24 free fermions in a polyomino of 15 squares

A B · C D ·
E F G H I J
K L M N O ·

A to O are unit squares. Spinless fermions fill the lowest 24 levels λₙ of the continuum −∇² in their union, which has hard walls. Bound each level and the total energy. Which particle numbers close a shell?

Bounds, including those on the gaps between levels, are rounded outwards (lower ones down, upper ones up). Gaps and percentages come from the printed bounds.

With area 15, the Li–Yau bound on the sum is 2π×24²/15 ≥ 241.2. Cutting the region into rectangles, and freeing each side that isn't entirely wall, lowers every level. A rectangle's levels are π² times the sum of (half-waves/length)² along x and y:

piece | size | hard on | levels/π²
AB, CD | 2×1 | left, right, top | (1/2)² + (1/2)² = 1/2; 1 + (1/2)² = 5/4; too high: (1/2)² + (3/2)² = 5/2
EFGHIKLMNO | 5×2 | left, bottom | (1/10)² + (1/4)² = 29/400; (3/10)² + (1/4)² = 61/400; (1/2)² + (1/4)² = 5/16; (7/10)² + (1/4)² = 221/400; (1/10)² + (3/4)² = 229/400; (3/10)² + (3/4)² = 261/400; (1/2)² + (3/4)² = 13/16; (9/10)² + (1/4)² = 349/400; (7/10)² + (3/4)² = 421/400; (11/10)² + (1/4)² = 509/400; (9/10)² + (3/4)² = 549/400; (1/10)² + (5/4)² = 629/400; (3/10)² + (5/4)² = 661/400; (13/10)² + (1/4)² = 701/400; (11/10)² + (3/4)² = 709/400; (1/2)² + (5/4)² = 29/16; (7/10)² + (5/4)² = 821/400; (13/10)² + (3/4)² = 901/400; (3/2)² + (1/4)² = 37/16; too high: (9/10)² + (5/4)² = 949/400
J | 1×1 | right, bottom, top | (1/2)² + 1 = 5/4; too high: (3/2)² + 1 = 13/4

Hard partitions raise every level:

piece | size | levels/π²
AB, CD | 2×1 | (1/2)² + 1 = 5/4; 1 + 1 = 2; too high: (3/2)² + 1 = 13/4
EFGHIKLMNO | 5×2 | (1/5)² + (1/2)² = 29/100; (2/5)² + (1/2)² = 41/100; (3/5)² + (1/2)² = 61/100; (4/5)² + (1/2)² = 89/100; (1/5)² + 1 = 26/25; (2/5)² + 1 = 29/25; 1 + (1/2)² = 5/4; (3/5)² + 1 = 34/25; (4/5)² + 1 = 41/25; (6/5)² + (1/2)² = 169/100; 1 + 1 = 2; (7/5)² + (1/2)² = 221/100; (1/5)² + (3/2)² = 229/100; (2/5)² + (3/2)² = 241/100; (6/5)² + 1 = 61/25; (3/5)² + (3/2)² = 261/100; (8/5)² + (1/2)² = 281/100; (4/5)² + (3/2)² = 289/100; (7/5)² + 1 = 74/25; too high: 1 + (3/2)² = 13/4
J | 1×1 | 1 + 1 = 2; too high: 1 + 2² = 5

Crouzeix–Raviart levels μₙ on triangles of diameter at most h give 1/λₙ ≤ 1/μₙ + (0.1893h)² (Liu). This proves λ₂₇ ≥ 28.9, which lets the Lehmann–Goerisch method turn 26 piecewise polynomial Ritz functions into lower bounds. Level by level, there are four lower bounds and two upper ones:

n | ≥ cut | ≥ enclosing 6×3 box | ≥ Liu | ≥ Lehmann | ≤ Ritz | ≤ partitioned
1 | 0.71 | 1.37 | 2.26 | 2.27254 | 2.27255 | 2.87
2 | 1.50 | 2.19 | 2.87 | 2.88369 | 2.88370 | 4.05
3 | 3.08 | 3.56 | 4.65 | 4.67003 | 4.67004 | 6.03
4 | 4.93 | 4.66 | 6.24 | 6.25885 | 6.25886 | 8.79
5 | 4.93 | 5.48 | 6.81 | 6.84257 | 6.84259 | 10.27
6 | 5.45 | 5.48 | 7.81 | 7.86810 | 7.86813 | 11.45
7 | 5.65 | 6.85 | 9.72 | 9.78821 | 9.78824 | 12.34
8 | 6.43 | 7.95 | 10.54 | 10.61035 | 10.61037 | 12.34
9 | 8.01 | 8.77 | 11.40 | 11.47095 | 11.47097 | 12.34
10 | 8.61 | 10.14 | 12.27 | 12.34154 | 12.34156 | 13.43
11 | 10.38 | 10.96 | 12.90 | 12.97436 | 12.97438 | 16.19
12 | 12.33 | 10.96 | 14.29 | 14.40512 | 14.40516 | 16.68
13 | 12.33 | 11.24 | 14.43 | 14.52283 | 14.52285 | 19.74
14 | 12.33 | 12.33 | 16.23 | 16.35055 | 16.35057 | 19.74
15 | 12.55 | 14.25 | 17.34 | 17.45801 | 17.45804 | 19.74
16 | 13.54 | 14.25 | 19.25 | 19.44742 | 19.44748 | 19.74
17 | 15.51 | 14.53 | 19.44 | 19.62744 | 19.62749 | 21.82
18 | 16.30 | 16.72 | 19.60 | 19.73920 | 19.73921 | 22.61
19 | 17.29 | 17.82 | 20.59 | 20.80764 | 20.80772 | 23.79
20 | 17.49 | 17.82 | 21.96 | 22.18333 | 22.18349 | 24.09
21 | 17.88 | 18.64 | 22.98 | 23.24048 | 23.24062 | 25.76
22 | 20.25 | 18.64 | 24.36 | 24.62898 | 24.62935 | 27.74
23 | 22.23 | 19.73 | 24.75 | 25.03938 | 25.03983 | 28.53
24 | 22.82 | 20.01 | 26.13 | 26.44713 | 26.44784 | 29.22

Below, bracketing sums the cut and partitioned columns, and the finer Liu row and the last row sum theirs. The other rows are separate runs. Rows with a polynomial degree use Lehmann–Goerisch and Ritz, on meshes that are plain or graded towards the re-entrant corners. Liu's totals are compared with the last upper bound.

method | size | total ≥ | total ≤ | gap/upper | time
bracketing | 4 and 4 pieces | 272 | 410 | 34% | –
Liu, h = 0.35 | 680 edges | 312.9 | – | 11% | 70 ms
Liu, h = 0.088 | 11360 edges | 348.8 | – | 0.88% | 1.3 s
degree 2 | 201 functions | no bound, as Ritz value 26 is 29.87 | 364.9 | – | 20 ms
degree 3 | 481 functions | 346.7 | 352.7 | 1.7% | 40 ms
degree 3, graded | 889 functions | 349.4 | 352.3 | 0.82% | 60 ms
degree 5, graded | 3721 functions | 351.8787 | 351.8811 | 0.00068% | 0.3 s

With λ₂₅ ≥ 27.44216, the lower bounds' mean spacing is 1.05. The widest proved gaps follow 15 particles (at least 1.98, or 1.9 spacings), six particles (at least 1.92, or 1.8 spacings) and 13 particles (at least 1.82, or 1.7 spacings). Even the narrowest, after 17 particles, is at least 0.11, so all 24 levels are simple.